Searching for the best lower bound from a fixed number of operators: one C–C σ bond and one C–O σ bond of 1,2-dioxetane

1,2-dioxetane (C₂H₄O₂, SMILES C1COO1, with its heavy atoms numbered from the left). Bond lengths in Å: C1–C2 1.52; C1–O4 1.44. We keep 4 electrons in 4 atom-centred combinations of RHF/6-31G* orbitals, and freeze the other 28. They are 1 = sp(C1→O4), 2 = sp(O4→C1), 3 = sp(C1→C2), 4 = sp(C2→C1).

Let a_p and b_p remove an up and a down electron from orbital p, and E_pq = a_p†a_q + b_p†b_q. Then H = Σ h_pq E_pq + ½ Σ (pq|rs) (E_pq E_rs − δ_qr E_ps) is defined by these rounded integrals, with h_pq = h_qp and (pq|rs) = (qp|rs) = (rs|pq). Any others are set to zero. That can drop small repulsion integrals. With that and the rounding, this H is only a model of the active space. Energies are in millihartree.
h11 = −1953, h22 = −2192, h33 = −1952, h44 = −1667, h12 = −505, h13 = −162, h14 = −93, h23 = −99, h24 = −24, h34 = −471
(11|11) = 754, (11|22) = 524, (11|33) = 632, (11|44) = 374, (22|22) = 1046, (22|33) = 390, (22|44) = 296, (33|33) = 803, (33|44) = 497, (44|44) = 805
(12|12) = 17, (13|13) = 61, (14|14) = 3, (23|23) = 2, (34|34) = 16
(11|12) = 31, (11|13) = 39, (11|14) = 9, (11|23) = 4, (11|34) = −3, (22|12) = 19, (22|13) = 44, (22|14) = 8, (22|23) = −13, (22|24) = 3, (22|34) = 2, (33|12) = 3, (33|13) = 29, (33|14) = 4, (33|23) = 5, (33|34) = 25, (44|12) = 5, (44|13) = 28, (44|14) = −12, (44|23) = 3, (44|34) = 25
(12|13) = 10, (12|23) = 2, (13|14) = −2, (13|23) = −3, (13|34) = 5

E₀ is the lowest energy of this finite-basis H for 4 electrons with total spin 0. ⟨H⟩ is linear in the moments γ_pq = ⟨E_pq⟩ and Γ(pq|rs) = ⟨E_pq E_rs⟩ − δ_qr γ_ps, the spin-free one- and two-electron reduced density matrices (RDMs). As H is real, we can take the state to be real, with γ_pq = γ_qp and Γ(pq|rs) = Γ(rs|pq) = Γ(qp|sr). Minimizing ⟨H⟩ over all values of the moments that meet a chosen set of necessary conditions is a semidefinite program, and gives a lower bound (the variational 2-RDM method, or bootstrap).

Our operators are the excitations E_pq, the triplet excitations M_pq = √6 b_p†a_q, the singlet pairs S_pq = b_q a_p + b_p a_q, the triplet pairs T_pq = √6 a_q a_p, the hole pairs S† and T†, and c_p = √2 a_p and c†. The square roots only clear fractions. Averaging a state over all directions of its spin leaves γ and Γ unchanged, so we always do so, for trial states too. Then γ and Γ determine the averages of our operators' products, through ⟨a_p†a_q⟩ = γ_pq/2, ⟨a_p†b_r†b_s a_q⟩ = [2Γ(pq|rs) + Γ(ps|rq)]/6 and ⟨a_p†a_r†a_s a_q⟩ = [Γ(pq|rs) − Γ(ps|rq)]/6, and the same with a and b exchanged.

The N-representability conditions that we impose are:
- Sum rules, two for the number of electrons and one for the total spin: Σ γ_pp = 4, Σ_r Γ(pq|rr) = 3γ_pq and Σ_r Γ(pr|rq) = 0.
- The square O†O has ⟨O†O⟩ ≥ 0 for every real combination O of the operators in a chosen basis, so that their moment matrix ⟨A†B⟩ is positive semidefinite. It has a block for each type of operator, and the constant 1 counts as type E. Complete blocks give the P (S, T), Q (S†, T†) and G (E, M) conditions.

For a cubic operator O, the three-body terms cancel in the anticommutator {O†, O} = O†O + OO†, which we take as its square. So ⟨{O†, O}⟩ ≥ 0 is one more condition on the same moments (Erdahl). Cubic operators in the basis get blocks of their own, with entries ⟨{A†, B}⟩. The blocks Ec and Ma hold the products E_pq c_r (spin 1/2) and M_pq a_r (spin 3/2), and if complete they give the T2 condition. Sc and Ta hold S_pq c_r (spin 1/2) and T_pq a_r (spin 3/2), and give T1. Not all are independent, as S_pq c_r + S_qr c_p + S_rp c_q = 0.

This H is small enough to diagonalize, so we do that first. To make a trial state, we take the main kets of the exact lowest state, and optimize and round their amplitudes. This trial state, which we don't normalize, gives an upper bound. In its kets, pq creates the singlet pair a_p†b_q† + a_q†b_p†, and pp creates a_p†b_p†.
ψ = 500|22 34⟩ + 440|22 33⟩ + 436|12 34⟩ + 402|22 44⟩ + 368|12 44⟩ + 353|12 33⟩ + 248|11 34⟩ + 228|11 44⟩ + 192|11 33⟩ − 26|24 33⟩ − 17|14 33⟩ − 16|11 23⟩ − 15|11 22⟩ − 15|11 24⟩ + 15|13 24⟩ + 11|23 44⟩ + 8|13 44⟩ + 5|13 22⟩ − 5|33 44⟩
Its energy is U ≈ −6631.863, and its correlation energy, counted from the determinant of its most occupied natural orbitals, is 31. The orbitals hold 0.72, 1.28, 1.00 and 1.00 electrons. By the gap we mean U minus the lower bound, and by a gain or loss a rise or fall of the lower bound. We also use E₀ to judge our progress and decide when to stop.

We start with every linear and quadratic operator in the basis. The bound is then −6632.688.

We may add 11 operators, and want the smallest gap. We first choose them greedily. At each step we look for single operators or small groups that would rule out the current minimizer, and shortlist them, mainly by cheap estimates that use ψ. We try each candidate by solving again, and keep the one that raises the bound most per operator. Those that we show or work through are picked afterwards: the winner, and a sample that favours large gains and violations. Choices are made before rounding, and ties or very near ties are broken arbitrarily. Gains, losses and computed bounds follow from the rounded gaps, so a very small gain or loss shows as zero. Moments, matrix entries, weights and other diagnostics are each rounded from unrounded values, so they can disagree in the last digits, or show as zero when small. Numbers are computed in floating point unless they are called proved. Proved bounds are rounded outwards, and the windows between them come from the printed numbers, as do percentages. By the minimizer we mean the optimal moments, taken near their analytic centre if they aren't unique.

The dual solution is a certificate: it writes ⟨H⟩ as the bound plus nonnegative terms, such as weighted squares. A term's slack is its value in ψ, so the slacks add up to the gap and show where the bound, or ψ, falls short. In a tight certificate, an operator's square can therefore have a large weight only if the operator nearly annihilates ψ. A certificate's split into squares isn't unique, so squares that we quote in different places can come from different splits. If a square averages to −v at the minimizer, forcing it up to zero should raise the bound by about kv²/2, where k is its stiffness. A new operator often gains more than that, since it allows other squares too. One extra solve gives the stiffness of every square: 1/k = gᵀ(∇²Φ)⁻¹g, where g is the gradient of that average with respect to the independent moments, and Φ = −μ Σ log det is the interior-point solver's barrier, summed over the blocks and scalar inequalities, at the central path's point with μ = gap/200.

Step 1. The gap is 0.825. We try 22 candidates, and show 8.
Slack in each block or other part of the certificate, leaving out any that rounds to zero: E 0.41, M 0.20, S 0.06, S† 0.04, T 0.06, T† 0.06.
add | lowest eigenvector of the enlarged matrix | eigenvalue −v | eigenvector's square in ψ | k | kv²/2 | gain
M11a2, M21a4, M31a4, M32a3, M41a4 | 0.9 M11a2 − 0.3 M31a4 + 0.2 M32a3 + 0.07 M41a4 + … | −0.0033 | 0.00088 | 35000 | 0.19 | 0.323
M11a2, M21a4, M32a3 | M11a2 + 0.03 M32a3 − 0.03 M21a4 | −0.0012 | 0.00094 | 160000 | 0.12 | 0.106
M11a2, M31a4, M32a3, M41a4 | 0.9 M11a2 − 0.3 M31a4 + 0.3 M32a3 + 0.08 M41a4 | −0.0028 | 0.0013 | 28000 | 0.11 | 0.179
M11a4, M12a3, M12a4, M31a3, M33a4 | 0.9 M33a4 + 0.3 M12a3 − 0.2 M11a4 − 0.08 M12a4 + … | −0.0031 | 0.0011 | 35000 | 0.17 | 0.290
M11a4, M21a4, M22a3, M42a3, M43a4 | 0.9 M43a4 − 0.3 M21a4 + 0.3 M22a3 + 0.09 M11a4 + … | −0.0016 | 0.0032 | 17000 | 0.022 | 0.019
S13c4, S14c3, S22c4, S33c2, S44c1 | 0.9 S13c4 − 0.5 S14c3 + 0.2 S33c2 − 0.06 S44c1 + … | −0.0032 | 0.00081 | 31000 | 0.16 | 0.205
S13c4, S14c3, S33c2, S44c1 | 0.9 S13c4 − 0.4 S14c3 + 0.2 S33c2 − 0.07 S44c1 | −0.0029 | 0.0013 | 28000 | 0.12 | 0.158
S14c3, S34c1 | 0.9 S14c3 + 0.5 S34c1 | −0.00010 | 0.0010 | 290000 | 0.001 | 0.001
We keep M11a2, M21a4, M31a4, M32a3 and M41a4.

Step 2. The gap is 0.502. We try 23 candidates, and show 10.
Slack by part: E 0.22, M 0.04, S 0.05, S† 0.04, T 0.05, T† 0.05, Ma 0.05.
(a) For A = M13a4, B = M21a4, C = M32a3 and D = M41a4,
⟨{A†, A}⟩ = 3γ11 − 2Γ(11|33) − 2Γ(11|44) − Γ(13|31) − Γ(14|41) + Γ(33|44) − Γ(34|43) = 0.00331
⟨{A†, B}⟩ = −3Γ(12|13) = −0.0564, ⟨{B†, B}⟩ = 3γ22 − 2Γ(11|22) + Γ(11|44) − Γ(12|21) − Γ(14|41) − 2Γ(22|44) − Γ(24|42) = 1.44
⟨{A†, C}⟩ = 2Γ(13|24) + Γ(14|23) = 0.0417, ⟨{B†, C}⟩ = 0, ⟨{C†, C}⟩ = 3γ33 − Γ(22|33) − 2Γ(23|32) − 3Γ(33|33) = 1.72
⟨{A†, D}⟩ = −3Γ(13|14) = 0.0252, ⟨{B†, D}⟩ = 3γ24 − 2Γ(11|24) − Γ(12|41) − 3Γ(24|44) = −0.02, ⟨{C†, D}⟩ = 0, ⟨{D†, D}⟩ = 3γ44 − Γ(11|44) − 2Γ(14|41) − 3Γ(44|44) = 1.72
So O = A + 0.04B − 0.02C − 0.014D has ⟨{O†, O}⟩ = −0.00022, against 0.0011 in ψ.
Adding M13a4 would give the enlarged matrix the lowest eigenvalue −0.0019, whose eigenvector's square has stiffness 35000, which suggests a gain of 0.063. It gains 0.091.
(b) The minimizer has Γ(11|14) = 0.0052 (0.0064 in ψ; coefficient 18 in ⟨H⟩, counting every term with this moment). For A = M41a2, B = M11a2 and C = M32a3,
⟨{A†, A}⟩ = 3γ44 + Γ(11|22) − 2Γ(11|44) − Γ(12|21) − Γ(14|41) − 2Γ(22|44) − Γ(24|42) = 0.00167
⟨{A†, B}⟩ = 3γ14 − 3Γ(11|14) − Γ(12|24) − 2Γ(14|22) = 0.00013, ⟨{B†, B}⟩ = 3γ11 − 3Γ(11|11) − Γ(11|22) − 2Γ(12|21) = 0.00214
⟨{A†, C}⟩ = 2Γ(13|34) + Γ(14|33) = 0.0443, ⟨{B†, C}⟩ = Γ(11|33) + 2Γ(13|31) = −0.0343, ⟨{C†, C}⟩ = 3γ33 − Γ(22|33) − 2Γ(23|32) − 3Γ(33|33) = 1.72
So O = A − 0.6B − 0.04C has ⟨{O†, O}⟩ = −0.00015, against 0.0015 in ψ.
Adding M41a2 would give eigenvalue −0.00080 and stiffness 59000, so we expect 0.019. It gains 0.024.
Gains from other candidates: M11a4, M23a4 and M42a3 → 0.088; M12a3, M12a4 and M13a4 → 0.147; M21a2 → 0.013; M21a3, M23a4 and M42a3 → 0.072; M23a4 → 0.007; M31a3 → 0.013; M33a4 → 0.010; M43a4 → 0.006.
We keep M13a4, which takes two electrons from sp(C1→C2) and sp(C2→C1) and puts one into sp(C1→O4). The new certificate has M13a4 in the square of M11a2 − 0.35 M13a4 − 0.18 M31a4 + 0.18 M32a3 + …, with weight 164.

Step 3. The gap is 0.411. We try 23 candidates, and show 11.
The minimizer has γ13 = 0.0328 (0.0296 in ψ; coefficient −324 in ⟨H⟩). For A = M13a4, B = M33a4, C = M21a4 and D = M41a4,
⟨{A†, A}⟩ = 3γ11 − 2Γ(11|33) − 2Γ(11|44) − Γ(13|31) − Γ(14|41) + Γ(33|44) − Γ(34|43) = 0.0037
⟨{A†, B}⟩ = 3γ13 − 3Γ(13|33) − 2Γ(13|44) − Γ(14|43) = 0.00047, ⟨{B†, B}⟩ = 3γ33 − 3Γ(33|33) − Γ(33|44) − 2Γ(34|43) = 0.0022
⟨{A†, C}⟩ = −3Γ(12|13) = −0.061, ⟨{B†, C}⟩ = −Γ(12|33) − 2Γ(13|32) = 0.011, ⟨{C†, C}⟩ = 3γ22 − 2Γ(11|22) + Γ(11|44) − Γ(12|21) − Γ(14|41) − 2Γ(22|44) − Γ(24|42) = 1.44
⟨{A†, D}⟩ = −3Γ(13|14) = 0.025, ⟨{B†, D}⟩ = −2Γ(13|34) − Γ(14|33) = −0.047, ⟨{C†, D}⟩ = 3γ24 − 2Γ(11|24) − Γ(12|41) − 3Γ(24|44) = −0.03, ⟨{D†, D}⟩ = 3γ44 − Γ(11|44) − 2Γ(14|41) − 3Γ(44|44) = 1.72
So O = A − B + 0.05C − 0.04D has ⟨{O†, O}⟩ = −0.0015, against 0.00040 in ψ.
Adding M33a4 would give eigenvalue −0.0012 and stiffness 58000, so we expect 0.042. It gains 0.072.
Gains from other candidates: M12a3 → 0.015; M12a4 → 0.037; M12a4 and M21a3 → 0.078; M21a2 → 0.002; M22a4 → 0.027; M23a4 → 0.003; M31a2 → 0.045; M31a3 → 0.002; M32a4 → 0.009; M41a3 → 0.038.
We keep M33a4, which takes two electrons from sp(C1→C2) and sp(C2→C1) and puts one into sp(C1→C2).

Step 4. The gap is 0.339. We try 23 candidates, and show 6.
Slack by part: E 0.159, M 0.037, S 0.042, S† 0.023, T 0.026, T† 0.026, Ma 0.026.
Terms with most slack, taking at most one from each block: the square of E44 + 0.77 E33 − 0.25 E31 − 1.8 + … with weight 285 has 0.08; the square of S11 + 0.8 S33 − 0.49 S34 − 0.33 S13 + … with weight 22 has 0.033; the square of M21 + 0.6 M43 + 0.38 M34 + 0.27 M12 + … with weight 22 has 0.033.
The minimizer has γ13 = 0.0310 (0.0296 in ψ; coefficient −324 in ⟨H⟩) and Γ(12|23) = −0.0104 (−0.0090 in ψ; coefficient 4 in ⟨H⟩). For A = M31a2, B = M11a2, C = M41a4 and D = M32a3,
⟨{A†, A}⟩ = 3γ33 + Γ(11|22) − 2Γ(11|33) − Γ(12|21) − Γ(13|31) − 2Γ(22|33) − Γ(23|32) = 0.00360
⟨{A†, B}⟩ = 3γ13 − 3Γ(11|13) − Γ(12|23) − 2Γ(13|22) = 0.00055, ⟨{B†, B}⟩ = 3γ11 − 3Γ(11|11) − Γ(11|22) − 2Γ(12|21) = 0.00222
⟨{A†, C}⟩ = −Γ(23|44) − 2Γ(24|43) = 0.0656, ⟨{B†, C}⟩ = −Γ(12|44) − 2Γ(14|42) = −0.0116, ⟨{C†, C}⟩ = 3γ44 − Γ(11|44) − 2Γ(14|41) − 3Γ(44|44) = 1.72
⟨{A†, D}⟩ = Γ(12|23) − Γ(13|22) + 3Γ(13|33) = 0.0236, ⟨{B†, D}⟩ = Γ(11|33) + 2Γ(13|31) = −0.035, ⟨{C†, D}⟩ = 0, ⟨{D†, D}⟩ = 3γ33 − Γ(22|33) − 2Γ(23|32) − 3Γ(33|33) = 1.72
So O = A − 0.8B − 0.04C − 0.03D has ⟨{O†, O}⟩ = −0.00065, against 0.0014 in ψ.
Adding M31a2 would give eigenvalue −0.00092 and stiffness 82000, so we expect 0.035. It gains 0.054.
Other candidates:
add | eigenvector | −v | in ψ | k | kv²/2 | gain
M11a3 | 0.8 M13a4 − 0.6 M11a2 + 0.2 M33a4 − 0.05 M11a3 + … | −0.00012 | 0.00063 | 130000 | 0.001 | 0.003
M11a4 | 0.8 M13a4 + 0.5 M33a4 + 0.3 M11a2 − 0.03 M11a4 + … | −0.00042 | 0.00057 | 110000 | 0.010 | 0.021
M22a3 | 0.8 M13a4 − 0.4 M11a2 + 0.3 M33a4 + 0.06 M22a3 + … | −0.00018 | 0.00077 | 88000 | 0.001 | 0.003
M22a4 | 0.8 M13a4 + 0.6 M33a4 + 0.3 M11a2 + 0.03 M22a4 + … | −0.00041 | 0.00055 | 120000 | 0.010 | 0.021
M41a3 | 0.6 M13a4 − 0.5 M31a4 − 0.4 M11a2 − 0.4 M41a3 + … | −0.0016 | 0.00024 | 40000 | 0.051 | 0.042
We keep M31a2, which takes two electrons from sp(C1→O4) and sp(O4→C1) and puts one into sp(C1→C2).

Step 5. The gap is 0.285. We try 16 candidates, and show 7.
For A = M13a4, B = M11a2, C = M31a2 and D = M12a4,
⟨{A†, A}⟩ = 3γ11 − 2Γ(11|33) − 2Γ(11|44) − Γ(13|31) − Γ(14|41) + Γ(33|44) − Γ(34|43) = 0.00366
⟨{A†, B}⟩ = Γ(13|24) − Γ(14|23) = −0.00211, ⟨{B†, B}⟩ = 3γ11 − 3Γ(11|11) − Γ(11|22) − 2Γ(12|21) = 0.00235
⟨{A†, C}⟩ = 0, ⟨{B†, C}⟩ = 3γ13 − 3Γ(11|13) − Γ(12|23) − 2Γ(13|22) = −0.00008, ⟨{C†, C}⟩ = 3γ33 + Γ(11|22) − 2Γ(11|33) − Γ(12|21) − Γ(13|31) − 2Γ(22|33) − Γ(23|32) = 0.0038
⟨{A†, D}⟩ = −2Γ(11|23) − Γ(12|31) + Γ(23|44) − Γ(24|43) = 0.0623, ⟨{B†, D}⟩ = 3Γ(11|14) + Γ(12|24) − Γ(14|22) = −0.0194, ⟨{C†, D}⟩ = 3Γ(13|14) = −0.0208, ⟨{D†, D}⟩ = 3γ11 − 2Γ(11|22) − 2Γ(11|44) − Γ(12|21) − Γ(14|41) + Γ(22|44) − Γ(24|42) = 1.310
So O = A + 0.5B − 0.2C − 0.04D has ⟨{O†, O}⟩ = −0.00014, against 0.00023 in ψ.
Adding M12a4 would give eigenvalue −0.00023 and stiffness 500000, so we expect 0.013. It gains 0.015.
Other candidates:
add | eigenvector | −v | in ψ | k | kv²/2 | gain
M11a4 | 0.9 M11a2 + 0.3 M13a4 − 0.3 M31a2 − 0.021 M11a4 + … | −0.00026 | 0.00018 | 520000 | 0.018 | 0.023
M11a4, M12a4, M22a3 | 0.6 M21a4 + 0.5 M11a2 + 0.4 M12a4 − 0.3 M11a4 + … | −0.0022 | 0.00018 | 12000 | 0.029 | 0.116
M22a4 | 0.9 M11a2 + 0.3 M13a4 − 0.3 M31a2 + 0.021 M22a4 + … | −0.00026 | 0.00018 | 540000 | 0.018 | 0.023
M23a4 | 0.6 M31a2 − 0.6 M11a2 − 0.5 M23a4 + 0.1 M33a4 + … | −0.00039 | 0.000053 | 440000 | 0.033 | 0.046
M41a3 | 0.6 M13a4 − 0.5 M31a4 − 0.4 M41a3 − 0.4 M11a2 + … | −0.0014 | 0.00010 | 39000 | 0.038 | 0.035
M42a3 | 0.8 M31a2 + 0.6 M13a4 + 0.2 M33a4 − 0.2 M42a3 + … | −0.00057 | 0.00016 | 160000 | 0.026 | 0.037
We keep M23a4, which takes two electrons from sp(C1→C2) and sp(C2→C1) and puts one into sp(O4→C1).

Step 6. The gap is 0.239. We try 17 candidates, and show 9.
Terms with most slack: the square of E44 + 0.68 E11 + 0.44 E33 − 2.12 + … with weight 442 has 0.05; the square of M43 + 0.96 M21 − 0.77 M44 + 0.31 M12 + … with weight 13 has 0.022; the square of S11 + 0.58 S33 − 0.53 S12 − 0.34 S34 + … with weight 26 has 0.022.
add | eigenvector | −v | in ψ | k | kv²/2 | gain
M11a3 | 0.6 M11a2 + 0.5 M23a4 − 0.4 M31a2 + 0.05 M11a3 + … | −0.00022 | 0.00031 | 510000 | 0.012 | 0.023
M11a4 | 0.7 M23a4 − 0.5 M33a4 − 0.5 M31a2 + 0.03 M11a4 + … | −0.00022 | 0.00015 | 240000 | 0.006 | 0.009
M11a4, M12a3 | 0.6 M33a4 − 0.5 M23a4 − 0.3 M11a4 + 0.3 M13a4 + … | −0.0014 | 0.00039 | 62000 | 0.061 | 0.076
M12a4 | 0.7 M23a4 − 0.6 M13a4 − 0.4 M31a2 + 0.05 M12a4 + … | −0.00027 | 0.00014 | 290000 | 0.011 | 0.020
M31a3 | 0.8 M11a2 + 0.4 M13a4 + 0.3 M41a4 + 0.3 M31a3 + … | −0.000050 | 0.00019 | 1700000 | 0.002 | 0.004
M32a4, M42a3 | 0.6 M42a3 + 0.5 M32a4 − 0.3 M11a2 + 0.3 M31a4 + … | −0.0012 | 0.00043 | 28000 | 0.020 | 0.056
M41a2 | 0.7 M41a2 − 0.5 M11a2 + 0.4 M31a2 − 0.2 M23a4 + … | −0.00059 | 0.00030 | 40000 | 0.007 | 0.022
M41a3 | 0.6 M13a4 − 0.5 M31a4 − 0.4 M41a3 − 0.2 M33a4 + … | −0.0011 | 0.00012 | 29000 | 0.018 | 0.021
M42a3 | 0.8 M31a2 + 0.6 M13a4 − 0.2 M42a3 + 0.1 M33a4 + … | −0.00027 | 0.00016 | 160000 | 0.006 | 0.008
We keep M11a4 and M12a3. The new certificate has M11a4 in the square of M33a4 − 0.48 M23a4 − 0.23 M11a4 + 0.06 M21a4 + …, with weight 88, and its cross terms with M11a4 supply 5.1 of the coefficient 10 of Γ(12|44) in ⟨H⟩.

With 11 operators added, the bound is −6632.026 and the gap is 0.163.

Later choices can make earlier ones redundant, so we next try swaps. We take out each of the added operators in turn, try up to 20 likely others in its place, and list the best of them. For up to seven rounds we make the best swap, unless it gains very little. After the first round, a table may show only the best swap and a random sample of the others.

Swap 1. The gap is 0.163.
Slack by part: E 0.056, M 0.035, S 0.009, S† 0.012, T 0.011, T† 0.011, Ma 0.029.
Terms with most slack: the square of M21 + 0.7 M34 + 0.51 M43 + 0.43 M12 + … with weight 14 has 0.031; the square of E11 + 0.63 E33 + 0.57 E21 − 1.91 + … with weight 535 has 0.030; the square of M13a4 + 0.54 M31a2 − 0.53 M23a4 − 0.24 M33a4 + … with weight 73 has 0.021.
take out | gap without it | put in | gap then
M11a2 | 0.213 | M21a3 | 0.133
M11a4 | 0.233 | M22a4 | 0.163
M12a3 | 0.230 | M21a3 | 0.173
M13a4 | 0.226 | M21a3 | 0.160
M21a4 | 0.213 | M12a4 | 0.150
M23a4 | 0.218 | M41a3 | 0.167
M31a2 | 0.223 | M32a4 | 0.179
M31a4 | 0.166 | M32a4 | 0.138
M32a3 | 0.168 | M32a4 | 0.131
M33a4 | 0.268 | M22a4 | 0.163
M41a4 | 0.258 | M21a3 | 0.146
We swap M32a3 for M32a4.

Swap 2. The gap is 0.131.
take out | gap without it | put in | gap then
M11a2 | 0.196 | M21a3 | 0.154
M11a4 | 0.310 | M22a4 | 0.131
M12a3 | 0.288 | M32a3 | 0.217
M21a4 | 0.210 | M12a4 | 0.124
M31a4 | 0.189 | M32a3 | 0.138
We swap M21a4 for M12a4.

Swap 3. The gap is 0.124.
take out | gap without it | put in | gap then
M11a2 | 0.204 | M42a4 | 0.152
M11a4 | 0.308 | M22a4 | 0.124
M12a3 | 0.251 | M32a3 | 0.185
M12a4 | 0.210 | M21a4 | 0.131
M13a4 | 0.182 | M41a2 | 0.147
M23a4 | 0.195 | M41a3 | 0.151
M31a2 | 0.211 | M43a4 | 0.163
M31a4 | 0.182 | M32a3 | 0.128
M32a4 | 0.156 | M41a3 | 0.127
M33a4 | 0.412 | M22a4 | 0.124
M41a4 | 0.216 | M31a3 | 0.124
These swaps would gain very little, if anything, so we stop.

A greedy search favours the blocks that it has already opened. So for each block that lacks more than 4 operators at the start, we also try filling it first, and using the others only once it stops gaining. In both stages we undo any last steps that gain little per operator. These are the operators picked, with the gap after each:
Block Ec first: E13c4, E14c3, E24c3, E24c4 and E41c4 → 0.823; E14c2 → 0.717; E11c4 → 0.639; E42c4 → 0.550; E44c2 → 0.478; E44c4 → 0.427; E44c1 → 0.394.
Block Ma first: we end with the same operators as the greedy search.
Block Sc first: S13c4, S14c3, S22c4, S33c2 and S44c1 → 0.620; S11c2 and S11c3 → 0.340; S44c2 → 0.270; S12c3 → 0.227; S12c4 and S22c3 → 0.118.
We also try a beam search, with a tighter shortlist. It extends each basis by only its most promising candidates, and keeps the best four such bases of each size, counting those with equal gaps as one. It ends with the same operators as the greedy search.

We can also work downwards, by completing blocks and then repeatedly dropping the new operators that the certificate needs least, until few enough are left:
blocks completed | new operators | gap with them all | left after pruning | gap
Ec | 64 | 0.007 | E11c1, E12c1, E21c2, E23c2, E31c3, E33c1, E33c2, E41c4, E43c4, E44c1, E44c2 | 0.645
Ma | 24 | 0.032 | M11a2, M11a4, M12a3, M12a4, M13a4, M21a3, M21a4, M23a4, M31a4, M33a4, M41a3 | 0.300
Sc | 24 | 0.032 | S11c4, S13c2, S14c2, S22c1, S22c3, S22c4, S23c1, S24c1, S34c2, S44c1, S44c3 | 0.153
all | 116 | 0.007 | E11c1, E21c2, E22c2, E31c3, E33c1, E33c2, E34c3, E41c4, E44c1, E44c2, E44c4 | 0.741

The best choice that we kept is S11c2, S11c3, S12c3, S12c4, S13c4, S14c3, S22c3, S22c4, S33c2, S44c1 and S44c2, with a gap of 0.118 against the greedy 0.163. It has 0 operators in common with the greedy choice.

Completing every cubic block would leave a gap of 0.007.

The sum-of-squares certificate for the conditions that we chose, rounded to rational numbers and verified in exact arithmetic, proves E₀ ≥ −6631.981. These are some of its main squares:
weight | operator | slack
341 | E33 − 0.47 E34 + 0.47 E43 − 1.28 + … | 0.025
103 | M22 − 0.87 M21 + 0.67 M44 + 0.49 M33 + … | 0.012
141 | S11c2 − 0.26 S13c4 + 0.1 S14c3 + 0.07 S22c4 + … | 0.002
101 | S13c4 − 0.65 S14c3 + 0.15 S33c2 + 0.14 S22c3 + … | 0.009
72 | S22c3 − 0.72 S11c3 − 0.51 S12c3 − 0.3 S12c4 + … | 0.004
5.6 | S33c2 − 0.79 S44c2 + 0.44 S14c3 + 0.08 S11c3 + … | 0.001
The operator M22 − 1.3 M21 takes an electron from the antibonding combination of sp(O4→C1) and sp(C1→O4), φ2 − 1.3φ1 (where φ_p is orbital p), which holds only 0.017 electrons. So its square averages to only 0.10 in ψ, against 1.6 for M22 alone.
To see why S13c4 and S14c3 go together, note that (S13c4)†|22 34⟩ = (S14c3)†|22 34⟩. So this ket of ψ is annihilated by the adjoint of S13c4 − S14c3. Its square averages to 0.0064 in ψ, against 0.55 for S13c4 alone.
Note that S44c2|22 44⟩ = S33c2|22 33⟩. These kets have amplitudes 402 and 440 in ψ, so they cancel in S44c2 − 0.91 S33c2. Its square averages to 0.013 in ψ, against 1.6 for S44c2 alone.

With the trial state, we have proved −6631.981 ≤ E₀ ≤ −6631.862, a window of 0.119, or 0.38% of ψ's correlation energy. Our earlier diagonalization gave E₀ ≈ −6631.869, so the lower bound is off by 0.112 and the upper by 0.007.